The Neumann gap of a polyomino of 14 squares

· · · · · A · ·
· B · · C D E F
G H I J K · · ·
· · · L M N · ·

With ∂ψ/∂n = 0 on the boundary of these 14 unit squares, the continuum −∇² has λ₁ = 0. Bound λ₂. Does the Payne–Weinberger bound for convex regions survive?

Bounds are rounded outwards (lower ones down, upper ones up). Widths and ratios come from the printed bounds.

Let m be the mean of ψ on a square. Over adjacent pairs, Σ(m − m′)² ≤ ∫|∇ψ|², and the variance within the squares is at most ∫|∇ψ|²/π². Adding the variances between and within them gives 1/λ₂ ≤ 1/a + 1/π², where a is the gap of the squares' graph Laplacian.

Dropping JL leaves a tree. Join every pair of squares by its path. By Cauchy–Schwarz, 14/a is at most the largest total length of the paths through one link.

link | smaller side | sizes | each side's summed distances to it | total length
JK | BGHIJ | 5, 9 | 9, 18 | 5×9 + 9×9 + 5×18 = 216
CK | ACDEF | 5, 9 | 8, 19 | 5×9 + 9×8 + 5×19 = 212
IJ | BGHI | 4, 10 | 5, 27 | 4×10 + 10×5 + 4×27 = 198
CD | ADEF | 4, 10 | 4, 28 | 4×10 + 10×4 + 4×28 = 192
HI | BGH | 3, 11 | 2, 37 | 3×11 + 11×2 + 3×37 = 166
KM | LMN | 3, 11 | 2, 27 | 3×11 + 11×2 + 3×27 = 136
DE | EF | 2, 12 | 1, 39 | 2×12 + 12×1 + 2×39 = 114
EF | F | 1, 13 | 0, 51 | 13 + 51 = 64
BH | B | 1, 13 | 0, 49 | 13 + 49 = 62
GH | G | 1, 13 | 0, 49 | 13 + 49 = 62
AD | A | 1, 13 | 0, 41 | 13 + 41 = 54
LM | L | 1, 13 | 0, 39 | 13 + 39 = 52
MN | N | 1, 13 | 0, 39 | 13 + 39 = 52

So a ≥ 7/108 and λ₂ ≥ 0.0643. The full Laplacian has the diagonal (1, 1, 2, 3, 2, 1, 1, 3, 2, 3, 3, 2, 3, 1). With 0.0974 taken off it, the pivots are 0.903, 0.903, 1.90, 1.27, 1.11, 0.0054, 0.903, 0.687, 0.447, 0.663, −24.9, 0.486, 1.13, 0.016. Only K's is negative, so a > 0.0974 and λ₂ ≥ 0.0964. From above, try a bilinear ψ with these corner values:

  ·   ·   ·   ·   ·  12  11   ·   ·
  · −15 −16   ·   6   9  12  16  17
−17 −16 −13  −6   2   6  13  16  17
−17 −16 −12  −5  −1   0   0   ·   ·
  ·   ·   ·  −2  −2   0   0   ·   ·

Summed from A to N, ∫|∇ψ|² = (28 + 28 + 148 + 172 + 76 + 6 + 6 + 76 + 300 + 238 + 168 + 46 + 16 + 0)/6 = 218, ∫ψ² = (4366 + 8110 + 1264 + 3682 + 7348 + 9804 + 9804 + 7348 + 3066 + 340 + 192 + 244 + 28 + 0)/36 = 4633/3 and ∫ψ = −5/4. Without its mean, ψ gives λ₂ ≤ 0.142. On triangles of diameter h, Crouzeix–Raviart elements with Liu's correction, and conforming linear ones, give these lower and upper bounds:

h | edges | lower | upper | width/upper | time
1 | 98 | 0.109 | 0.144 | 24% | 6 ms
1/2 | 364 | 0.118 | 0.132 | 11% | 10 ms
1/4 | 1400 | 0.1220 | 0.1274 | 4.2% | 20 ms
1/8 | 5488 | 0.1235 | 0.1258 | 1.8% | 0.1 s (also bounding λ₃ to λ₆)

The farthest corners are 8 apart across and 2 in height. For a convex region, Payne and Weinberger would give λ₂ ≥ π²/68 = 0.145. Here that is false: it is 1.15 times the upper bound 0.1258, and the bilinear trial state already refutes it.